Bottom of the lowest band, from local energies, in a base-centred orthorhombic lattice with space group Cccm

A particle in the infinite continuum has H = −∇² + V, where

V = −4 C₁ − 4 C₂
C₁ = cos x cos y
C₂ = sin x sin y cos z

The coordinates are the phases bᵢ·r of the conventional cell's reciprocal basis, so ∇² = ∂x² + 1.5∂y² + 2∂z², with energies in units of ħ²b₁²/2m. Reciprocal vectors G = (h, j, l) have integer entries with h + j even, and |G|² = h² + 1.5j² + 2l². Bound the least energy E₀, which is measured from V's mean.

Bounds are rounded outwards (lower ones down, upper ones up). Percentages come from the printed numbers.

Term by term V ≥ −(4×1 + 4×1) = −8, and subdividing the cell proves V ≥ v = −4.01. To improve on E₀ ≥ −4.01, write H = (∇ + ∇S)†·(∇ + ∇S) + ε, with S real and periodic. Here ε = V + ∇²S − |∇S|² is the local energy of exp(−S). The first term is nonnegative and annihilates exp(−S), so min ε ≤ E₀ ≤ max ε (Barta).

Build S from C₁ and C₂. Each symmetrized wave C below has −∇²C = tC, so its coefficient in ∇Cᵢ·∇Cⱼ is that in CᵢCⱼ times (tᵢ + tⱼ − t)/2.

wave | t | size at most
C₁ | 2.5 | 1
C₂ | 4.5 | 1
C₃ = cos 2x | 4 | 1
C₄ = cos 2y | 6 | 1
C₅ = cos 2z | 8 | 1
C₆ = cos 2x cos 2y | 10 | 1
C₇ = sin 2x sin 2y cos z | 12 | 1
C₈ = cos 2x cos 2z | 12 | 1
C₉ = cos 2y cos 2z | 14 | 1
C₁₀ = cos 2x cos 2y cos 2z | 18 | 1

C₁² = 1/4 + (1/4) C₃ + (1/4) C₄ + (1/4) C₆, so |∇C₁|² = 5/8 + (1/8) C₃ − (1/8) C₄ − (5/8) C₆
C₁C₂ = (1/4) C₇, so ∇C₁·∇C₂ = −(5/8) C₇
C₂² = 1/8 − (1/8) C₃ − (1/8) C₄ + (1/8) C₅ + (1/8) C₆ − (1/8) C₈ − (1/8) C₉ + (1/8) C₁₀, so |∇C₂|² = 9/16 − (5/16) C₃ − (3/16) C₄ + (1/16) C₅ − (1/16) C₆ + (3/16) C₈ + (5/16) C₉ − (9/16) C₁₀

For S = s₁C₁ + s₂C₂, ε has mean −0.625 s₁² − 0.5625 s₂², and its terms include C₁ times −4 − 2.5 s₁ and C₂ times −4 − 4.5 s₂.

The coefficients −1.6 and −8/9 would make ∇²S cancel V. Tuned for a term-by-term estimate, S = −0.58 C₁ − 0.84 C₂ gives
ε = −0.60715 − 2.55 C₁ − 0.22 C₂ + 0.17845 C₃ + 0.17435 C₄ − 0.0441 C₅ + 0.25435 C₆ + 0.609 C₇ − 0.1323 C₈ − 0.2205 C₉ + 0.3969 C₁₀.
The waves add up to at most 4.780 in size, so E₀ ≥ −5.39, which is no better than v.

Tuned for the true minimum, S = −0.86 C₁ − 0.53 C₂ gives
ε = −0.62025625 − 1.85 C₁ − 1.615 C₂ − 0.00466875 C₃ + 0.14511875 C₄ − 0.01755625 C₅ + 0.47980625 C₆ + 0.56975 C₇ − 0.05266875 C₈ − 0.08778125 C₉ + 0.15800625 C₁₀.
Subdivision proves −2.01 ≤ ε ≤ 1.9 everywhere.

Since min ε is concave in S, it can be maximized numerically, and then proved by subdivision. The listed waves join S in order of their terms' sizes in the last ε above. The shortfall is measured from the upper end of −1.5092 ≤ E₀ ≤ −1.5091, which Ritz's method and a Schur complement give in 673 fully symmetric functions (the ground state is positive, so it has that symmetry).

waves in S | rounded coefficients of C₁, C₂ | E₀ ≥ | relative shortfall | time
C₁ and C₂ | −0.86, −0.53 | −2.01 | 33% | 0.1 s
+ C₆, C₇ | −1.1, −0.64 | −1.77 | 17% | 1.8 s
+ C₄, C₉, C₁₀ | −1.1, −0.64 | −1.76 | 17% | 2.0 s
+ C₃, C₅, C₈ | −1.1, −0.66 | −1.62 | 7.3% | 0.4 s
+ 10 more from the previous row's ε | −1.2, −0.72 | −1.548 | 2.6% | 0.5 s
+ 20 more from the previous row's ε | −1.3, −0.76 | −1.523 | 0.92% | 1.3 s

The dual of the first row minimizes the energy over densities subject only to the uncertainty relation ⟨−∇²⟩ ≥ (25/16) ⟨C₁⟩²/⟨5/8 + (1/8) C₃ − (1/8) C₄ − (5/8) C₆⟩ and those for other mixtures of C₁ and C₂. These means are uncertified:

mean of | relaxed density | ground state
C₁ | 0.59 | 0.49
C₂ | 0.10 | 0.11
−∇² | 0.75 | 0.91

Second-order perturbation theory gives −4²×(1/4)/2.5 − 4²×(1/8)/4.5 ≈ −2.044, which is provably too low, by about 35% of |E₀|.